Barta's bound for the Heisenberg model on a polyhedron of 18 quadrilaterals

For 20 spins 1/2, H = Σ Sᵢ·Sⱼ over 36 bonds: the path 1–2–…–15, 1–6, 1–18, 2–5, 2–17, 3–14, 4–7, 4–16, 6–9, 6–11, 6–19, 8–15, 8–16, 10–13, 10–15, 12–19, 12–20, 14–16, 14–17, 14–20, 17–18, 18–19, 18–20. Bound the lowest energy E with total Sᶻ = 2, and the step from E to the lowest energy with Sᶻ = 3.

Bounds are rounded outwards (lower ones down, upper ones up) unless marked “about”. Errors and the step's range come from the printed bounds.

Rotating the sublattice {2,4,6,8,10,12,14,18} by π about z (Marshall) makes every exchange element −1/2, so E ≥ min Hψ/ψ for any ψ > 0 on the 125,970 configurations with 8 spins down. By Lieb–Mattis the ground state has spin (12 − 8)/2 = 2, so E is its energy. If a counts antiparallel bonds, ψ = 1 has Hψ/ψ = 9 − a. As a is at most 36 and averages 36×2×8×12/(20×19) = 1728/95, −27 ≤ E ≤ −9.189.

Take ψ = tᵃ with t = 1.26. Exchanging an antiparallel bond's spins adds −½t^(the change in a) to the diagonal energy. The worst configuration at 12 of the 24 values of a:
a | configurations | down spins of the worst | Hψ/ψ
36 | 1 | {2,4,6,8,10,12,14,18} | −9 − ½(24t⁻⁵ + 12t⁻⁷) ≥ −13.969
30 | 6 | {1,4,6,8,10,12,14,17} | −6 − ½(4t + 8t⁻³ + 18t⁻⁵) ≥ −13.354
28 | 60 | {1,4,5,8,10,12,14,18} | −5 − ½(2t³ + 2t + 4t⁻¹ + 8t⁻³ + 8t⁻⁵ + 4t⁻⁷) ≥ −13.504
26 | 582 | {1,2,4,8,10,11,12,14} | −4 − ½(t⁵ + 2t³ + t + 4t⁻¹ + 8t⁻³ + 6t⁻⁵ + 4t⁻⁷) ≥ −13.147
24 | 2190 | {1,4,6,9,12,14,15,17} | −3 − ½(8t + 8t⁻¹ + 8t⁻³) ≥ −13.215
22 | 5562 | {2,3,4,8,9,10,12,18} | −2 − ½(2t⁷ + 12t⁻¹ + 8t⁻³) ≥ −13.804
20 | 13,542 | {2,3,7,8,9,12,13,18} | −1 − ½(6t³ + 6t + 4t⁻¹ + 4t⁻³) ≥ −13.369
18 | 21,324 | {1,6,7,11,13,14,16,17} | −½(6t³ + 12t) ≥ −13.562
16 | 13,470 | {1,2,4,10,11,12,13,16} | 1 − ½(2t⁵ + 8t³ + 2t + 4t⁻¹) ≥ −13.025
14 | 5064 | {2,3,4,5,9,10,12,13} | 2 − ½(3t⁵ + 7t³ + 3t + t⁻¹) ≥ −12.052
12 | 987 | {2,3,4,5,10,11,12,13} | 3 − ½(4t⁵ + 8t³) ≥ −11.354
10 | 78 | {2…9} | 4 − ½(t⁷ + t⁵ + 5t³ + 3t) ≥ −7.000
The other values of a give at least −13.669, so E ≥ −13.969. Raising t worsens the row a = 22, and lowering it a = 36. Numerically, those values of a hold 3.1% and 23% of the true state's weight.

For comparison, H is the sum of the stars of 4 and 6 bonds around {2,4,6,8,10,12,14,18}, with the minima −(4 + 2)/4 and −(6 + 2)/4, so E ≥ −6×1.5 − 2×2 = −13.

The eigenvector certifies −12.32510 ≤ E ≤ −12.32509. Barta's and Rayleigh's bounds, each optimized, with parameters counted after symmetry and errors relative to that upper end:
  tᵃ (1 parameter, 0.5 s): −13.883 (13%) and −11.685 (5.2%)
  a factor per bond and site (4 parameters, 0.6 s): −13.295 (7.9%) and −11.856 (3.8%)
  + pairs at distance 2 (11 parameters, 0.9 s): −13.173 (6.9%) and −12.035 (2.4%)
  + all pairs (16 parameters, 1 s): −12.931 (4.9%) and −12.091 (1.9%)
Rayleigh's best t is about 1.407, and at its unrounded value Barta's bound is about −20.7.

With 7 spins down, such functions give [−11.787, −10.887]. So by them alone the step lies between −11.787 + 12.091 = 0.304 and −10.887 + 12.931 = 2.044. That sector's eigenvector certifies [−10.98815, −10.98814], and the two eigenvectors narrow the difference to [1.33694, 1.33696].